Rydberg blockade on an 18-site patch of the triangular lattice, at detuning Δ = 0.5

18 atoms sit on a triangular grid of spacing 1 (dots are empty):
 .   .   1   .   .   .   .
   .   .   2   3   .   .   .
 4   .   5   6   7   8   9
  10  11  12  13  14   .  15
 .   .   .  16  17   .   .
   .   .   .   .  18   .   .
A radius of 1.3 blockades 29 pairs. No such pair may be doubly excited. In units of half the Rabi frequency, H = −Σ σˣᵢ − Δk on the allowed configurations, where k counts excited atoms and Δ = 0.5. Bound the lowest energy E₀.

Bounds, including those on Hψ/ψ, ⟨k⟩ and the cliques' levels, are rounded outwards (lower ones down, upper ones up). Widths come from the printed bounds.

Keeping the blockade only inside the cliques {1}, {2,3,6}, {4,10}, {5,11,12}, {7,8,14}, {9,15}, {13,16,17}, {18} enlarges the space, which can only lower the energy. Each clique is then a superatom whose drive grows as √size, with lowest level −(0.5 + √(0.25 + 4×3))/2 = −2, −(0.5 + √(0.25 + 4×2))/2 > −1.687 and −(0.5 + √(0.25 + 4×1))/2 > −1.281, so E₀ ≥ −4×2 − 2×1.687 − 2×1.281 = −13.936.

Off-diagonal elements are ≤ 0, so E₀ ≥ min Hψ/ψ for any ψ > 0 (Barta). The N(k) configurations with k excitations leave at most F(k) atoms free to be excited. Take ψ = 0.75ᵏ. Then Hψ/ψ (last column) is lowest for an excited set that leaves the most free:
k | N | such a set | its free atoms | F | −k/0.75 − 0.5k − 0.75F ≥
0 | 1 | {} | {1…18} | 18 | −13.5
1 | 18 | {1} | {3…18} | 16 | −13.84
2 | 124 | {1,4} | {3,5…9,11…18} | 14 | −14.17
3 | 428 | {1,4,15} | {3,5,6,7,8,11,12,13,14,16,17,18} | 12 | −14.5
4 | 805 | {1,4,15,18} | {3,5,6,7,8,11,12,13,14,16} | 10 | −14.84
5 | 836 | {1,3,4,8,15} | {5,11,12,13,16,17,18} | 7 | −14.42
6 | 465 | {1,3,4,8,15,18} | {5,11,12,13,16} | 5 | −14.75
7 | 128 | {1,3,4,5,8,15,18} | {13,16} | 2 | −14.34
8 | 15 | {1,3,4,5,8,13,15,18} | {} | 0 | −14.67
So this ψ gives E₀ ≥ −14.84. From above, ψ = 0.8ᵏ weights the rows by N×0.64ᵏ ≈ 1, 11.5, 50.8, 112, 135, 89.8, 32.0, 5.63, 0.422. The unrounded weights give ⟨k⟩ ≥ 3.817, so E₀ ≤ −(0.5 + 2/0.8)⟨k⟩ ≤ −11.45.

Now let ψ be any function of k. Barta gives E₀ ≥ −14.58 if every ratio r(k) = ψ(k+1)/ψ(k) has F(k)r(k) ≤ 14.58 − 0.5k − k/r(k−1). Rounding each down:
  r(0) = 14.58/18 → 0.81
  r(1) = (14.58 − 0.5 − 1/0.81)/16 → 0.802
  r(2) = (14.58 − 1 − 2/0.802)/14 → 0.791
  r(3) = (14.58 − 1.5 − 3/0.791)/12 → 0.773
  r(4) = (14.58 − 2 − 4/0.773)/10 → 0.74
  r(5) = (14.58 − 2.5 − 5/0.74)/7 → 0.76
  r(6) = (14.58 − 3 − 6/0.76)/5 → 0.737
  r(7) = (14.58 − 3.5 − 7/0.737)/2 → 0.791
and finally 14.58 − 4 − 8/0.791 ≈ 0.47 ≥ 0. This is a tridiagonal eigenproblem with squared off-diagonals (k+1)F(k) = 18, 32, 42, 48, 50, 42, 35, 16. Rayleigh's upper bound replaces F(k) by its mean (k+1)N(k+1)/N(k), giving 18, 2²×124/18 ≈ 27.6, 3²×428/124 ≈ 31.1, 4²×805/428 ≈ 30.1, 5²×836/805 ≈ 26.0, 6²×465/836 ≈ 20.0, 7²×128/465 ≈ 13.5, 8²×15/128 ≈ 7.50.

Or each excited atom brings its own factor:
atoms | neighbours | factor | true occupation ≈
1, 18 | 1: {2} | 1.07 | 0.57
4, 15 | 4: {10} | 0.84 | 0.44
9, 10 | 9: {8,15} | 0.84 | 0.14
3, 16 | 3: {2,6,7} | 0.76 | 0.41
8, 11 | 8: {7,9,14} | 0.76 | 0.24
2, 17 | 2: {1,3,5,6} | 0.49 | 0.02
5, 14 | 5: {2,6,11,12} | 0.76 | 0.24
7, 12 | 7: {3,6,8,13,14} | 0.49 | 0.04
6, 13 | 6: {2,3,5,7,12,13} | 0.76 | 0.08
Of the 2820 configurations, none is worse than the first of these three:
  {4,15} excited, {1,2,3,5,6,7,8,11,12,13,14,16,17,18} free: −1 − 2/0.84 − 2×1.07 − 4×0.49 − 8×0.76 ≥ −13.561
  {4} excited, {1,2,3,5…9,11…18} free: −0.5 − 1/0.84 − 2×1.07 − 4×0.49 − 8×0.76 − 2×0.84 ≥ −13.551
  {2,7,9,10,12,17} excited, none free: −3 − 4/0.49 − 2/0.84 ≥ −13.545
So E₀ ≥ −13.561, against −14.84 with one factor.

Barta's and Rayleigh's bounds, each optimized separately, with parameters counted after symmetry and widths relative to the 8.1026 that driving provably gains below −4:
  ψ(k), from the two tridiagonal eigenvalues (8 parameters): [−14.5704, −11.4891], 38%
  a factor per excited atom (9 parameters, 0.1 s): [−13.5277, −12.0563], 18%
  × a function of k (16 parameters, 0.1 s): [−13.1299, −12.0613], 13%
  × a factor per free atom (23 parameters, 0.3 s): [−12.3571, −12.0983], 3.2%
  × pair factors at distance 2 in the blockade graph (39 parameters, 0.9 s): [−12.2597, −12.0996], 2.0%
  eigenvector (all 2820 configurations): [−12.1027, −12.1026]

Elsewhere ψ(k) gives [−4.05, −3.72] at Δ = −4, [−12.40, −9.76] at Δ = 0, [−22.68, −19.38] at Δ = 2 and [−160.81, −160.37] at Δ = 20. For large Δ the ends approach −8Δ − 16/Δ and −8Δ − 7.50/Δ.